A self-gravitating Bose mixture of 2 + 8 particles with masses 1 and 5

In the 3D continuum (ħ = 1), 2 bosons A of mass 1 and 8 bosons B of mass 5 attract through −g/r, with g = 1 for AA, 25 for BB and 5 for AB. Bound the lowest energy E at zero total momentum.

Final and intermediate bounds are rounded outwards (lower ones down, upper ones up). Gaps come from the printed bounds.

1. Sharing the kinetic energy. Give like pairs k = (pᵢ − pⱼ)/2, and unlike ones, with i in A, k = xpᵢ − ypⱼ, where x + y = 1. Each k is conjugate to its pair's separation, so if the kinetic energy is Σ ak², H is a sum of hydrogen atoms, each at least −g²/(4a). Let S and S′ be each species' sum of p², and ±Q its total momentum. Then Σ k² is (2S − Q²)/4 over AA, (8S′ − Q²)/4 over BB, and 8x²S + 2y²S′ + 2xyQ² over AB. Matching the kinetic energy fixes the three a. The best x below comes from a scan.
x = 1/2: 0.328(2S − Q²)/4 + 0.008(8S′ − Q²)/4 + 0.168(2S + S′/2 + Q²/2) = S/2 + S′/10,
so E ≥ −(1²/0.328 + 28·25²/0.008 + 16·5²/0.168)/4 ≥ −547500.
x = 5/6: (1/21)(2S − Q²)/4 + (1/21)(8S′ − Q²)/4 + (3/35)(50S/9 + S′/18 + 5Q²/18) = S/2 + S′/10,
so E ≥ −(1²/(1/21) + 28·25²/(1/21) + 16·5²/(3/35))/4 ≥ −93100.
x = 0.9: (41/6845)(2S − Q²)/4 + (337/6845)(8S′ − Q²)/4 + (105/1369)(6.48S + S′/50 + 0.18Q²) = S/2 + S′/10,
so E ≥ −(1²/(41/6845) + 28·25²/(337/6845) + 16·5²/(105/1369))/4 ≥ −90300.

2. Local energy. For ψ > 0, E is at least the least Hψ/ψ (Barta). Take a product of e^(−cr) over pairs, with c = μg and μ the reduced mass. Every 1/r cancels, each pair leaves −c²/(2μ), and each angle leaves −w cos θ, with w the product of the corner's two c over its mass. Maximize each triangle's three angles together. With unit vectors eᵢ along the opposite sides, taken round the triangle, Σ wᵢ cos θᵢ = w₁w₂w₃(Σ 1/wᵢ² − |Σ eᵢ/wᵢ|²)/2. Drop the square, unless one 1/w outweighs the other two: then the maximum is on a line, the two larger w less the smallest. Here c = 1/2 for AA, 125/2 for BB and 25/6 for AB, and the pairs leave −1/4 − 28·(3125/4) − 16·(125/12) = −264503/12.
Eight triangles AAB: w = 25/12, 25/12, 125/36 give at most ((125/36)·(25/12)/(25/12) + (125/36)·(25/12)/(25/12) + (25/12)·(25/12)/(125/36))/2 ≤ 4.098
56 triangles ABB: w = 625/36, 625/12, 625/12 give at most 625/12 + 625/12 − 625/36 ≤ 86.81
56 triangles BBB: w = 3125/4, 3125/4, 3125/4 give at most 3·(3125/4)/2 ≤ 1172
So E ≥ −264503/12 − 8·4.098 − 56·86.81 − 56·1172 ≥ −92600.

3. Product states. Any state bounds E from above, by −V²/(4T) after the best dilation, where V is its attraction and T its kinetic energy less the centre of mass's. N particles of mass m add N(1/m − 1/42)⟨p²⟩/2 to T. Clouds from e^(−ar) and e^(−br) have ⟨1/r₁₂⟩ = ab(a² + 3ab + b²)/(a + b)³, which is 5a/8 at a = b. For e^(−ar²/2) and e^(−br²/2) it's 2√(ab/(π(a + b))). T is 41/42 of an A's ⟨p²⟩ plus 74/105 of a B's.
With A in e^(−r) and B in e^(−8r), T = 41/42 + (74/105)·64 = 9677/210 and V = 5·1/8 + 700·5·8/8 + 80·8·(1² + 3·8 + 8²)/9³ ≥ 3578.7. So E ≤ −3578.7²/(4·(9677/210)) ≤ −69400.
With A in e^(−r²/2) and B in e^(−20r²), T = 1.5·(41/42 + (74/105)·40) = 175/4 and V = (2/√π)(√(1/2) + 700·√20 + 80·√(40/41)) ≥ 3622.3. So E ≤ −3622.3²/(4·(175/4)) ≤ −74900.

Result: −90300 ≤ E ≤ −74900. Relative to the trial state's total binding, 74900, the gaps are 631% (shared kinetic energy at x = 1/2), 24.3% (shared kinetic energy at x = 5/6), 20.6% (shared kinetic energy at x = 0.9) and 23.6% (local energy).

Second case. 2 bosons A of mass 1 and 8 bosons B of mass 5 attract through −g/r, with g = 1 for AA, 1 for BB and 1 for AB.

1. Sharing the kinetic energy.
x = 1/2: 0.328(2S − Q²)/4 + 0.008(8S′ − Q²)/4 + 0.168(2S + S′/2 + Q²/2) = S/2 + S′/10,
so E ≥ −(1²/0.328 + 28·1²/0.008 + 16·1²/0.168)/4 ≥ −899.6.
x = 5/6: (1/21)(2S − Q²)/4 + (1/21)(8S′ − Q²)/4 + (3/35)(50S/9 + S′/18 + 5Q²/18) = S/2 + S′/10,
so E ≥ −(1²/(1/21) + 28·1²/(1/21) + 16·1²/(3/35))/4 = −2387/12 ≥ −199.0.
x = 0.8: (101/1445)(2S − Q²)/4 + (67/1445)(8S′ − Q²)/4 + (105/1156)(5.12S + 0.08S′ + 0.32Q²) = S/2 + S′/10,
so E ≥ −(1²/(101/1445) + 28·1²/(67/1445) + 16·1²/(105/1156))/4 ≥ −198.6.

2. Local energy. Here c = 1/2 for AA, 5/2 for BB and 5/6 for AB, and the pairs leave −1/4 − 28·(5/4) − 16·(5/12) = −503/12.
Eight triangles AAB: w = 5/12, 5/12, 5/36 give at most 5/12 + 5/12 − 5/36 ≤ 0.6945
56 triangles ABB: w = 25/36, 5/12, 5/12 give at most ((25/36)·(5/12)/(5/12) + (25/36)·(5/12)/(5/12) + (5/12)·(5/12)/(25/36))/2 ≤ 0.8195
56 triangles BBB: w = 5/4, 5/4, 5/4 give at most 3·(5/4)/2 = 1.875
So E ≥ −503/12 − 8·0.6945 − 56·0.8195 − 56·1.875 ≥ −198.4.

3. Product states. T is 41/42 of an A's ⟨p²⟩ plus 74/105 of a B's.
With A in e^(−3r) and B in e^(−7r), T = (41/42)·9 + (74/105)·49 = 9097/210 and V = 5·3/8 + 28·5·7/8 + 16·3·7·(3² + 3·3·7 + 7²)/10³ ≥ 165.03. So E ≤ −165.03²/(4·(9097/210)) ≤ −157.1.
With A in e^(−r²/2) and B in e^(−5r²/2), T = 1.5·(41/42 + (74/105)·5) = 27/4 and V = (2/√π)(√(1/2) + 28·√(5/2) + 16·√(5/6)) ≥ 67.234. So E ≤ −67.234²/(4·(27/4)) ≤ −167.4.

Result: −198.4 ≤ E ≤ −167.4. Relative to the trial state's total binding, 167.4, the gaps are 437% (shared kinetic energy at x = 1/2), 18.9% (shared kinetic energy at x = 5/6), 18.6% (shared kinetic energy at x = 0.8) and 18.5% (local energy). Alone, each species' energy is at least −N²(N − 1)mg²/16 (Hall–Post), or −1/4 − 140 in all, so mixing gains at least 27.1.

Third case. 2 bosons A of mass 1 and 8 bosons B of mass 5 attract through −g/r, with g = 1 for AA, 1 for BB and 2 for AB.

1. Sharing the kinetic energy.
x = 1/2: 0.328(2S − Q²)/4 + 0.008(8S′ − Q²)/4 + 0.168(2S + S′/2 + Q²/2) = S/2 + S′/10,
so E ≥ −(1²/0.328 + 28·1²/0.008 + 16·2²/0.168)/4 ≥ −971.1.
x = 5/6: (1/21)(2S − Q²)/4 + (1/21)(8S′ − Q²)/4 + (3/35)(50S/9 + S′/18 + 5Q²/18) = S/2 + S′/10,
so E ≥ −(1²/(1/21) + 28·1²/(1/21) + 16·2²/(3/35))/4 = −4067/12 ≥ −339.0.
x = 0.7: (689/4805)(2S − Q²)/4 + (193/4805)(8S′ − Q²)/4 + (105/961)(3.92S + 0.18S′ + 0.42Q²) = S/2 + S′/10,
so E ≥ −(1²/(689/4805) + 28·1²/(193/4805) + 16·2²/(105/961))/4 ≥ −322.5.

2. Local energy. Here c = 1/2 for AA, 5/2 for BB and 5/3 for AB, and the pairs leave −1/4 − 28·(5/4) − 16·(5/3) = −743/12.
Eight triangles AAB: w = 5/6, 5/6, 5/9 give at most ((5/6)·(5/6)/(5/9) + (5/6)·(5/9)/(5/6) + (5/6)·(5/9)/(5/6))/2 ≤ 1.181
56 triangles ABB: w = 25/9, 5/6, 5/6 give at most ((25/9)·(5/6)/(5/6) + (25/9)·(5/6)/(5/6) + (5/6)·(5/6)/(25/9))/2 ≤ 2.903
56 triangles BBB: w = 5/4, 5/4, 5/4 give at most 3·(5/4)/2 = 1.875
So E ≥ −743/12 − 8·1.181 − 56·2.903 − 56·1.875 ≥ −339.0.

3. Product states. T is 41/42 of an A's ⟨p²⟩ plus 74/105 of a B's.
With A in e^(−4r) and B in e^(−7r), T = (41/42)·16 + (74/105)·49 = 5266/105 and V = 5·4/8 + 28·5·7/8 + 32·4·7·(4² + 3·4·7 + 7²)/11³ ≥ 225.30. So E ≤ −225.30²/(4·(5266/105)) ≤ −253.0.
With A in e^(−3r²/2) and B in e^(−4r²), T = 1.5·((41/42)·3 + (74/105)·8) = 12.85 and V = (2/√π)(√(3/2) + 28·√4 + 32·√(24/11)) ≥ 117.90. So E ≤ −117.90²/(4·12.85) ≤ −270.4.

Result: −322.5 ≤ E ≤ −270.4. Relative to the trial state's total binding, 270.4, the gaps are 259% (shared kinetic energy at x = 1/2), 25.4% (shared kinetic energy at x = 5/6), 19.3% (shared kinetic energy at x = 0.7) and 25.4% (local energy). Alone, each species' energy is at least −N²(N − 1)mg²/16 (Hall–Post), or −1/4 − 140 in all, so mixing gains at least 130.1.